Hydrogen at the focus of a hard half spheroid

Let r₁ and r₂ be the distances from z = −0.5 and z = 0.5 on the axis. An electron is kept to r₁ + r₂ < 3 and z > 0, with ψ = 0 on the boundary and H = −½∇² − 1/r₂, in atomic units. Enclose E, the lowest level with L_z = 2, in the 3D continuum.

Bounds are rounded outwards (lower ones down, upper ones up), as are the least and greatest ratios before they are added. Gaps come from the printed numbers.

Removing the wall gives E ≥ −1/18. The ball of radius 0.5 about the nucleus fits inside, so a local-energy bound in it gives E ≤ 63.17. The ball of radius 1.5 contains the cavity, so a local-energy bound in it gives E ≥ 6.28481.

With ξ, η = (r₁ ± r₂) and ψ = (x + iy)² f(ξ)g(η), 2r₁r₂(H − ε)ψ/ψ = α(ξ) + β(η), where
  αf = (1 − ξ²)f″ − 6ξf′ − (½εξ² + ξ)f,
  βg = (η² − 1)g″ + 6ηg′ + (½εη² − η)g.
For positive f and g that vanish at the wall, min α + min β ≥ 0 proves E ≥ ε, and max α + max β ≤ 0 proves E ≤ ε, since (H − ε)ψ/ψ then has one sign (Barta). Put ξ = 1 + 2t in f and η = 1 − t in g, with derivatives in t from now on. When a quotient's numerator and denominator are expanded in t^j(1 − t)^(n − j), it is a weighted mean of the ratios of their coefficients.

At ε = 10.2:
  αf = −(t + t²)f″ − (3 + 6t)f′ − (6.1 + 22.4t + 20.4t²)f, and a finite α needs f″(1) = −(9/2)f′(1),
  f = (1 − t)(7 + 8t − 12t² − 3t³ + 2t⁴ + 4t⁵ − 2t⁶) = 7 + t − 20t² + 9t³ + 5t⁴ + 2t⁵ − 6t⁶ + 2t⁷,
  α = (−45.7 − 54.6t + 47.2t² + 83.9t³ + 9.8t⁴ − 110t⁵ + 49.8t⁶ − 36.8t⁷ + 40.8t⁸)/(7 + 8t − 12t² − 3t³ + 2t⁴ + 4t⁵ − 2t⁶),
  with ratios −45.7/7 ≈ −6.529, −420.2/64 ≈ −6.566, −1614.6/240 ≈ −6.728, −3338.7/485 ≈ −6.884, −3972.7/577 ≈ −6.885, −2758/414 ≈ −6.662, −1100.6/176 ≈ −6.253, −273.1/41 ≈ −6.661, −15.6/4 ≈ −3.900.
  βg = −(2t − t²)g″ − (6 − 6t)g′ + (4.1 − 9.2t + 5.1t²)g, and a finite β needs g″(1) = 0,
  g = (1 − t)(4 + 2t − t²) = 4 − 2t − 3t² + t³,
  β = (28.4 + 19.4t − 26.1t² + 19.4t³ − 5.1t⁴)/(4 + 2t − t²),
  with ratios 28.4/4 ≈ 7.100, 133/18 ≈ 7.389, 202.5/29 ≈ 6.983, 139/20 ≈ 6.950, 36/5 ≈ 7.200.
Since −6.89 + 6.95 > 0, E ≥ 10.2.

At ε = 10.7:
  αf = −(t + t²)f″ − (3 + 6t)f′ − (6.35 + 23.4t + 21.4t²)f,
  f = (1 − t)(13 + 18t − 20t² − 23t³ + 27t⁴ − 7t⁵) = 13 + 5t − 38t² − 3t³ + 50t⁴ − 34t⁵ + 7t⁶,
  α = (−97.55 − 159.5t + 263.6t² − 63.15t³ − 107.25t⁴ + 366.85t⁵ − 414t⁶ + 149.8t⁷)/(13 + 18t − 20t² − 23t³ + 27t⁴ − 7t⁵),
  with ratios −97.55/13 ≈ −7.504, −842.35/109 ≈ −7.728, −2741.95/361 ≈ −7.595, −4551.9/602 ≈ −7.561, −4328.1/550 ≈ −7.869, −2138.85/279 ≈ −7.666, −576.5/74 ≈ −7.791, −61.2/8 ≈ −7.650.
  βg = −(2t − t²)g″ − (6 − 6t)g′ + (4.35 − 9.7t + 5.35t²)g,
  g = (1 − t)(7 + 4t − 2t²) = 7 − 3t − 6t² + 2t³,
  β = (48.45 + 45.5t − 58.05t² + 40.8t³ − 10.7t⁴)/(7 + 4t − 2t²),
  with ratios 48.45/7 ≈ 6.921, 239.3/32 ≈ 7.478, 369.15/52 ≈ 7.099, 255/36 ≈ 7.083, 66/9 ≈ 7.333.
Since −7.50 + 7.48 < 0, E ≤ 10.7.

Polynomials fitted to flatten α and β do better, and are checked exactly. Numerical solutions guide the fits and each ε. The ranges are taken at ε ≈ E, and gaps are relative to the rise 10.5 above the free level. Degrees 2 and 3 gave no enclosure.
degree | range of α | range of β | lower | upper | relative gap | seconds
4 | 0.97 | 0.14 | 10.15 | 10.91 | 0.072 | 0.2
6 | 0.030 | 0.0031 | 10.437 | 10.456 | 0.0018 | 0.1
8 | 3.4e-4 | 1.9e-4 | 10.44616 | 10.44646 | 2.9e-5 | 0.2
11 | 2.1e-6 | 1.8e-6 | 10.4463093 | 10.4463114 | 2.0e-7 | 0.2
15 | 4.0e-10 | 3.2e-9 | 10.4463103491 | 10.4463103511 | 1.9e-10 | 0.3
α and β approach the separation constants −7.153 and 7.153 (uncertified).

Varying the wall's ξ:
wall's ξ | lower | upper
2.4 | 17.630032 | 17.630033
3 | 10.446310 | 10.446311
3.8 | 6.106258 | 6.106259
4.6 | 3.972619 | 3.972620